Where Temple's bound loses for ¹Σ⁺, ³Σ⁺ and ³Π in NBe⁹⁺ at R = 0.3 bohr

Two electrons move in the continuum around fixed nuclei: N and Be are a distance R apart, where R = 0.3. In atomic units Ĥ = h₁ + h₂ + 1/r₁₂, with h = −∇²/2 − 7/r_N − 4/r_Be. Energies omit the nuclear repulsion, 28/0.3 ≈ 93.333. The point group is C∞v, of whose rotations about the z axis only multiples of 45° are used to sort the states. In each of the sectors ¹Σ⁺ (totally symmetric), ³Σ⁺ and ³Π (transforming like x), the levels are E₀ ≤ E₁ ≤ …, with each multiplet counted once. How is a trial function's residual spread over kinetic energy, and what does weighting it gain?

Bounds are rounded outwards (lower ones and ρ down, upper ones up), and gaps and percentages come from the printed numbers. Gaps, w and w·m are rounded up, and shares of ‖r‖² down.

Certified lower bounds on the levels of h include −38.578 (1σ), −18.570 (2σ), −13.579 (1π), −11.829 (3σ), −7.498 (4σ), −6.813 (2π) and −6.263 (3π). Their sums bound the levels of Ĥ, as the repulsion is positive. Bazley's projection, 1/r₁₂ ≥ (Q r₁₂ Q)⁻¹ with Q spanned by the pairs of 41 orbitals, restores part of it:

sector | some low configurations without repulsion | Bazley's E₀ ≥ | Bazley's E₁ ≥
¹Σ⁺ | (1σ)² −77.156, 1σ 2σ −57.148, 1σ 3σ −50.407 | −73.141 | −54.095
³Σ⁺ | 1σ 2σ −57.148, 1σ 3σ −50.407, 1σ 4σ −46.076 | −54.886 | −48.847
³Π | 1σ 1π −52.157, 1σ 2π −45.391, 1σ 3π −44.841 | −50.194 | −44.246

For a normalized ψ of K symmetrized correlated Gaussians, λ = ⟨Ĥ⟩ is an upper bound and r = (Ĥ − λ)ψ is the residual. If λ < ρ ≤ E₁, then (Ĥ − E₀)(Ĥ − ρ) ≥ 0, which gives Temple's E₀ ≥ λ − ‖r‖²/(ρ − λ). Even with half its kinetic energy, h is certified to stay above −64. So with T the electrons' kinetic energy and any s > 0, Ĥ + c ≥ (T + s)/2 for c = 128 + s/2. Dividing the product by Ĥ + c discounts the residual's short wavelengths, and gives the weighted bound E₀ ≥ λ − μ(ρ + c)/(ρ − λ) for a certified μ ≥ 2⟨r|(T + s)⁻¹|r⟩. Both norms are rounded up far enough to cover the rounding of λ.

Both norms come from m(t) = ⟨r|exp(−tT)|r⟩, in which kinetic energies above about 1/t are damped: ‖r‖² = m(0), and μ must be at least 2∫exp(−st)m(t)dt over t > 0. That integrand is convex, so trapezoids overestimate it, and any μ ≥ Σ w·m will do. The weight w is exp(−st) times the lengths of the intervals beside t, with 2/s for the unbounded one. Each sector's first table has m for several bases, and that sum for the largest, all rounded up. Its second compares some smaller bases' gaps with their error, estimated by the height δ of their λ above the best one.

¹Σ⁺ has ρ = −54.1, s = 20 and c = 138:

t | m, K = 16 | m, K = 64 | m, K = 256 | w | w·m
0 | 260 | 47.4 | 9.60 | 5.00×10⁻⁸ | 4.80×10⁻⁷
5×10⁻⁸ | not computed | not computed | 0.645 | 2.00×10⁻⁷ | 1.29×10⁻⁷
2×10⁻⁷ | not computed | not computed | 0.125 | 9.50×10⁻⁷ | 1.19×10⁻⁷
1×10⁻⁶ | not computed | 5.79 | 0.0329 | 4.80×10⁻⁶ | 1.58×10⁻⁷
5×10⁻⁶ | not computed | 1.92 | 0.0127 | 1.90×10⁻⁵ | 2.42×10⁻⁷
2×10⁻⁵ | 58.0 | 0.764 | 0.00565 | 9.50×10⁻⁵ | 5.37×10⁻⁷
0.0001 | 25.1 | 0.217 | 0.00199 | 0.000480 | 9.56×10⁻⁷
0.0005 | 6.84 | 0.0496 | 0.000518 | 0.00189 | 9.80×10⁻⁷
0.002 | 1.59 | 0.0127 | 0.000115 | 0.00913 | 1.05×10⁻⁶
0.01 | 0.212 | 0.00164 | 1.08×10⁻⁵ | 0.0393 | 4.25×10⁻⁷
0.05 | 0.0229 | 0.000175 | 5.80×10⁻⁷ | 0.0516 | 3.00×10⁻⁸

The sum is at most 5.11×10⁻⁶. With μ = 5.11×10⁻⁶ and λ = −72.8190981 the gap is 5.11×10⁻⁶·83.9/18.7190981 ≤ 0.0000230, against Temple's 9.60/18.7190981 ≤ 0.513. So E₀ ∈ [−72.8191211, −72.8190981].

K | λ | δ | ‖r‖² | μ | Temple gap/δ | weighted gap/δ
4 | −72.334 | 0.485 | 842 | 1.04 | 95 | 9.9
8 | −72.698 | 0.121 | 584 | 0.301 | 260 | 11
16 | −72.796 | 0.0231 | 260 | 0.0598 | 602 | 12
32 | −72.8165 | 0.00260 | 125 | 0.00686 | 2569 | 12
64 | −72.81890 | 0.000198 | 47.4 | 0.000572 | 12789 | 13

³Σ⁺ has ρ = −48.85, s = 50 and c = 153:

t | m, K = 16 | m, K = 64 | m, K = 256 | w | w·m
0 | 345 | 54.9 | 9.13 | 2.00×10⁻⁷ | 1.83×10⁻⁶
2×10⁻⁷ | not computed | not computed | 0.516 | 1.00×10⁻⁶ | 5.16×10⁻⁷
1×10⁻⁶ | not computed | not computed | 0.147 | 4.80×10⁻⁶ | 7.06×10⁻⁷
5×10⁻⁶ | not computed | 6.77 | 0.0509 | 1.90×10⁻⁵ | 9.68×10⁻⁷
2×10⁻⁵ | 150 | 2.29 | 0.0228 | 9.50×10⁻⁵ | 2.17×10⁻⁶
0.0001 | 54.7 | 0.669 | 0.00886 | 0.000478 | 4.24×10⁻⁶
0.0005 | 15.6 | 0.179 | 0.00310 | 0.00186 | 5.77×10⁻⁶
0.002 | 4.73 | 0.0439 | 0.000901 | 0.00860 | 7.75×10⁻⁶
0.01 | 0.643 | 0.00618 | 0.000116 | 0.0292 | 3.39×10⁻⁶

The sum is at most 2.74×10⁻⁵. With μ = 2.74×10⁻⁵ and λ = −54.838300 the gap is 2.74×10⁻⁵·104.15/5.988300 ≤ 0.000477, against Temple's 9.13/5.988300 ≤ 1.53. So E₀ ∈ [−54.838777, −54.838300].

K | λ | δ | ‖r‖² | μ | Temple gap/δ | weighted gap/δ
2 | −51.638 | 3.20 | 994 | 3.81 | 111 | 44
4 | −53.564 | 1.27 | 859 | 2.07 | 143 | 36
8 | −54.442 | 0.396 | 614 | 0.741 | 277 | 35
16 | −54.771 | 0.0673 | 345 | 0.137 | 866 | 36
32 | −54.828 | 0.0103 | 162 | 0.0240 | 2631 | 41

³Π has ρ = −44.25, s = 50 and c = 153 (its Gaussians also reach ³Φ, which Bazley's bound puts above −41.725):

t | m, K = 16 | m, K = 64 | m, K = 256 | w | w·m
0 | 163 | 26.2 | 10.9 | 2.00×10⁻⁷ | 2.18×10⁻⁶
2×10⁻⁷ | not computed | not computed | 1.31 | 1.00×10⁻⁶ | 1.31×10⁻⁶
1×10⁻⁶ | not computed | 4.12 | 0.356 | 4.80×10⁻⁶ | 1.71×10⁻⁶
5×10⁻⁶ | not computed | 1.48 | 0.105 | 1.90×10⁻⁵ | 2.00×10⁻⁶
2×10⁻⁵ | 36.6 | 0.573 | 0.0435 | 9.50×10⁻⁵ | 4.14×10⁻⁶
0.0001 | 9.86 | 0.216 | 0.0154 | 0.000478 | 7.37×10⁻⁶
0.0005 | 3.37 | 0.0785 | 0.00499 | 0.00186 | 9.29×10⁻⁶
0.002 | 1.34 | 0.0273 | 0.00170 | 0.00860 | 1.47×10⁻⁵
0.01 | 0.234 | 0.00456 | 0.000328 | 0.0292 | 9.58×10⁻⁶

The sum is at most 5.23×10⁻⁵. With μ = 5.23×10⁻⁵ and λ = −50.166669 the gap is 5.23×10⁻⁵·108.75/5.916669 ≤ 0.000962, against Temple's 10.9/5.916669 ≤ 1.85. So E₀ ∈ [−50.167631, −50.166669].

K | λ | δ | ‖r‖² | μ | Temple gap/δ | weighted gap/δ
2 | −48.724 | 1.44 | 692 | 2.01 | 107 | 34
4 | −49.492 | 0.675 | 498 | 0.992 | 141 | 30
8 | −50.046 | 0.121 | 301 | 0.203 | 429 | 31
16 | −50.147 | 0.0197 | 163 | 0.0362 | 1403 | 34
32 | −50.1643 | 0.00237 | 73.1 | 0.00541 | 5215 | 42

At most 2.72 m(t) of ‖r‖² can lie at kinetic energies T < 1/t, so the rest lies higher. That share is shown for the largest basis, using a lower bound on its ‖r‖². The table also gives the factors by which the error and the two norms fall as K grows, and the enclosure's width relative to the ionization energy (the ion's ground energy, from a separate trial function, less this level's upper bound: −38.575 + 72.819 = 34.244 for ¹Σ⁺, −38.575 + 54.838 = 16.263 for ³Σ⁺, −38.575 + 50.166 = 11.591 for ³Π).

sector | share of ‖r‖² | K | δ falls by | μ by | ‖r‖² by | width | seconds for the largest basis
¹Σ⁺ | 1 − 2.72·0.645/9.56 ≥ 81% at T > 20000000 | 16 → 64 | 117 | 105 | 5.5 | 0.000067% | 45
³Σ⁺ | 1 − 2.72·0.516/9.12 ≥ 84% at T > 5000000 | 8 → 32 | 38 | 31 | 3.8 | 0.0029% | 42
³Π | 1 − 2.72·0.356/10.7 ≥ 90% at T > 1000000 | 8 → 32 | 51 | 38 | 4.1 | 0.0083% | 63